Temple and Schur bounds for Fe₄ as a sulfide-bridged chain

Sites 1, 2, 3 are Fe³⁺ (s = 5/2); site 4 is Fe²⁺ (s = 2). H = Σ J Sᵢ·Sⱼ over 3 bonds (model values, cm⁻¹):
J = 400 on 1–2, 2–3
J = 150 on 3–4
Bound E(S), the lowest energy of total spin S, and find the ground state's spin.

Bounds are rounded outwards (lower ones down, upper ones up), and the squared elements w and the terms of Schur's sum are rounded up. Errors and differences come from the printed numbers.

With S(…) summing spins, H is H₀ = 400 S(1,3)·S₂ plus V = 150 S₃·S₄. If S(1,3) and S(1,2,3) have spins a and b, H₀ has Kambe's levels ε = −200 a(a+1) + 200 b(b+1) − 1750. Also 150 S₃·S₄ ≥ −150×2×(5/2 + 1) = −1050.

By Weyl, a sector's nth level is at least its nth ε − 1050; ρ is this bound for n = 2. Its first Kambe state has ⟨H⟩ = η ≥ E, where each bond of V adds J × projection factors × the dot product of the groups it joins. V's squared elements w to other states follow from 6j symbols, and only nonzero ones are listed. Temple gives E ≥ η − Σw/(ρ − η) if η < ρ. The Schur complement gives E ≥ L if L < ρ and Σ w/(ε − 1050 − L) ≤ η − L.

S = 1/2, 10 multiplets: (a, b) = (5, 5/2) at ε = −6000, (4, 3/2) at −5000, (4, 5/2) at −4000, (3, 3/2) at −3400, …
  η = −6000 + 150×(6/7)×(−7) = −6900, and ρ = −6050.
  To (4, 3/2) at −5000: w = 150²×11/18 = 13750
  To (4, 5/2) at −4000: w = 150²×11/9 = 27500
  Temple: E ≥ −6900 − 41250/850 ≥ −6948.6.
  Schur: L = −6930.3 works, as 13750/880.3 + 27500/1880.3 ≤ 15.62 + 14.63 = 30.25 ≤ 30.3.

S = 3/2, 17 multiplets: (a, b) = (5, 5/2) at ε = −6000, (4, 3/2) at −5000, (5, 7/2) at −4600, (3, 1/2) at −4000, …
  η = −6000 + 150×(6/7)×(−11/2) = −46950/7, between −6707.15 and −6707.14, and ρ = −6050.
  To (4, 3/2) at −5000: w = 150²×77/36 = 48125
  To (5, 7/2) at −4600: w = 150²×45/49 < 20664
  To (4, 5/2) at −4000: w = 150²×1331/1764 < 16978
  To (4, 7/2) at −2600: w = 150²×5/441 < 255.2
  Temple: E ≥ −6707.15 − 86022.2/657.14 ≥ −6838.1.
  Schur: L = −6799.2 works, as 48125/749.2 + 20664/1149.2 + 16978/1749.2 + 255.2/3149.2 ≤ 64.24 + 17.99 + 9.71 + 0.09 = 92.03 ≤ 92.05.

S = 5/2, 21 multiplets: (a, b) = (5, 5/2) at ε = −6000, (4, 3/2) at −5000, (5, 7/2) at −4600, (3, 1/2) at −4000, …
  η = −6000 + 150×(6/7)×(−3) = −44700/7, between −6385.72 and −6385.71, and ρ = −6050.
  To (4, 3/2) at −5000: w = 150²×11/3 = 82500
  To (5, 7/2) at −4600: w = 150²×405/196 < 46493
  To (4, 5/2) at −4000: w = 150²×11/49 < 5052
  To (4, 7/2) at −2600: w = 150²×5/196 < 574
  Temple: E ≥ −6385.72 − 134619/335.71 ≥ −6786.8.
  Schur: L = −6591.1 works, as 82500/541.1 + 46493/941.1 + 5052/1541.1 + 574/2941.1 ≤ 152.47 + 49.41 + 3.28 + 0.2 = 205.36 ≤ 205.38.

S = 7/2, 22 multiplets: (a, b) = (5, 5/2) at ε = −6000, (4, 3/2) at −5000, (5, 7/2) at −4600, (4, 5/2) at −4000, …
  η = −6000 + 150×(6/7)×(1/2) = −41550/7, between −5935.72 and −5935.71, and ρ = −6050.
  To (4, 3/2) at −5000: w = 150²×11/3 = 82500
  To (5, 7/2) at −4600: w = 150²×1125/392 < 64573
  To (4, 5/2) at −4000: w = 150²×11/1764 < 140.4
  To (4, 7/2) at −2600: w = 150²×125/3528 < 797.2
  Temple fails, as η ≥ ρ.
  Schur: L = −6328.1 works, as 82500/278.1 + 64573/678.1 + 140.4/1278.1 + 797.2/2678.1 ≤ 296.66 + 95.23 + 0.11 + 0.3 = 392.3 ≤ 392.38.

Diagonalization certifies −6922.0042 ≤ E(1/2) ≤ −6922.0041. Errors from that upper end, relative to η − E ≈ −6900 + 6922.0041 = 22.0041, with Schur and Ritz keeping the lowest Kambe states exactly:
  Weyl: ≥ −7050 (582%)
  Temple: ≥ −6948.6 (121%)
  1 state: ≥ −6930.3 (38%), ≤ −6900 (100%)
  2 states: ≥ −6924.4 (11%), ≤ −6911.1 (50%)
  3 states: ≥ −6922.15 (0.66%), ≤ −6921.53 (2.2%)
  5 states: ≥ −6922.0061 (<0.01%), ≤ −6921.9973 (0.031%)
Second-order perturbation theory, −6900 − 13750/1000 − 27500/2000 ≈ −6927.5, is too low by 25% of η − E.

For other spins Weyl gives E(9/2) ≥ −7050 from (5, 5/2), E(11/2) ≥ −5650 from (5, 7/2), E(13/2) ≥ −3850 from (5, 9/2), and no less for the rest. Schur improves that to E(9/2) ≥ −5788.1. So S = 1/2 is lowest, by between −6799.2 + 6922.0041 = 122.8041 and −6707.14 + 6922.0042 = 214.8642 cm⁻¹.